Periodic minorants for the fluxonium potential 2φ² + 6 cos φ

A Josephson junction shunted by an inductor, at half a flux quantum, has H = 4n² + V in units of its charging energy, with V = 2φ² + 6 cos φ. Here n = −i d/dφ, and φ runs over the whole line. Bound the two lowest levels, E₀ and E₁.

Bounds, including those on π² and E₁ − E₀, are rounded outwards (lower ones down, upper ones up). Gaps come from the printed numbers.

Replacing the cosine by −6 leaves an oscillator of frequency √32, so E₀ ≥ −3.18 and E₁ ≥ 2.48. To do better, take a whole number M, put z = cos(φ/M), and keep the first J of the positive terms in φ² = M²[2(1 − z) + (1/3)(1 − z)² + (4/45)(1 − z)³ + …], for |φ| ≤ πM. Neumann cuts at ±πM only lower the levels, so in each parity the lesser of the inner level and the least V outside is a lower bound. With M = 2, V > 72.4 outside, as π² > 9.8, and J = 1 gives V ≥ 12z² − 16z + 10 inside. The inner problem's lowest even and odd states ψ have the sign of a factor G, so μₜ = ∫zᵗGψ dφ are moments of a positive measure (Handy and Bessis). Write (H − E)Gh(z) = GR, with primes for d/dz. Then ∫GRψ dφ = 0 is their recursion.
For E₀, with G = 1 and μ₀ = 1:
  R = (z² − 1)h″ + zh′ + (12z² − 16z + 10 − E)h
  12μₜ₊₂ − 16μₜ₊₁ + [(t² + 10) − E]μₜ − t(t − 1)μₜ₋₂ = 0
  μ₂ = (−10 + E + 16μ₁)/12
  μ₃ = (−40 + 4E + 31μ₁ + 3Eμ₁)/36
  μ₄ = (−148 − 8E + 3E² − 176μ₁ + 96Eμ₁)/432
At E = 6.02,
  h = −z⁴ − 2z³ + 3z² + 4.17z + 1.8
  h′ = −4z³ − 6z² + 6z + 4.17
  h″ = −12z² − 12z + 6
  R = −12z⁶ − 8z⁵ + 48.02z⁴ − 23.92z³ − 9.18z² + 3.9666z + 1.164
R is positive for −1 < z < 1, with minimum 0.011 at z ≈ 0.694. As h > 0 too, the local energy E + R/h exceeds E, and E₀ > 6.02 (Barta).
For E₁, with G = sin(φ/4) and μ₀ = 1:
  R = (z² − 1)h″ + (2z + 1)h′ + (12z² − 16z + 10.25 − E)h
  12μₜ₊₂ − 16μₜ₊₁ + [0.25(4t² + 4t + 41) − E]μₜ + tμₜ₋₁ − t(t − 1)μₜ₋₂ = 0
  μ₂ = (−41 + 4E + 64μ₁)/48
  μ₃ = (−176 + 16E + 109μ₁ + 12Eμ₁)/144
  μ₄ = (−2117 − 248E + 48E² − 6656μ₁ + 1536Eμ₁)/6912
At E = 7.94,
  h = −z⁴ − 0.2z³ + 2.6z² + 2.8z + 1.1
  h′ = −4z³ − 0.6z² + 5.2z + 2.8
  h″ = −12z² − 1.2z + 5.2
  R = −12z⁶ + 13.6z⁵ + 12.09z⁴ − 14.862z³ + 1.406z² + 0.868z + 0.141
R is positive for −1 < z < 1, with minimum 0.021 at z ≈ 0.588. Also h > 0, so E₁ > 7.94.

The table has the best bounds found for other M and J too, each with an exactly checked h. Diagonalization guides the choice of M, E and the highest moment, and the times leave out the lower orders run first. The gap is from E₀'s lower bound to its best upper bound, which is given below, relative to E₁ − E₀ ≈ 2.47.

M | J | highest moment in either parity | E₀ ≥ | E₁ ≥ | gap | seconds
2 | 1 | 12 | 6.10 | 8.08 | 0.12 | 0.2
2 | 2 | 12 | 6.354 | 8.72 | 0.017 | 0.2
3 | 1 | 12 | 6.27 | 8.53 | 0.051 | 0.2
3 | 3 | 16 | 6.3959 | 8.8589 | 4.5×10⁻⁴ | 0.3
4 | 4 | 24 | 6.396987 | 8.862667 | 7.1×10⁻⁶ | 0.6
5 | 8 | 32 | 6.397004589 | 8.862737974 | 6.9×10⁻⁹ | 2

For M = 3 and J = 3 the potential is 22.4z³ + 10.8z² − 70.8z + 43.6. Moments up to z⁴, z⁸, z¹² and z¹⁶ give E₀ ≥ 5.1, 6.362, 6.3952 and 6.3959.

From above, a Gaussian of variance v, and φ times it, have the energies
  1/v + 2v + 6 exp(−0.5v)
  3/v + 6v + 6(1 − v) exp(−0.5v)

oscillator states of each parity | v | E₀ ≤ | E₁ ≤
1 | 1.4 | 6.494 | 9.36
4 | 0.7 | 6.397019 | 8.86289
12 | 0.7 | 6.397004606 | 8.862738006
45 | 0.3 | 6.397004606 | 8.862738007

So the best bounds put the transition energy E₁ − E₀ in [2.465733368, 2.465733417].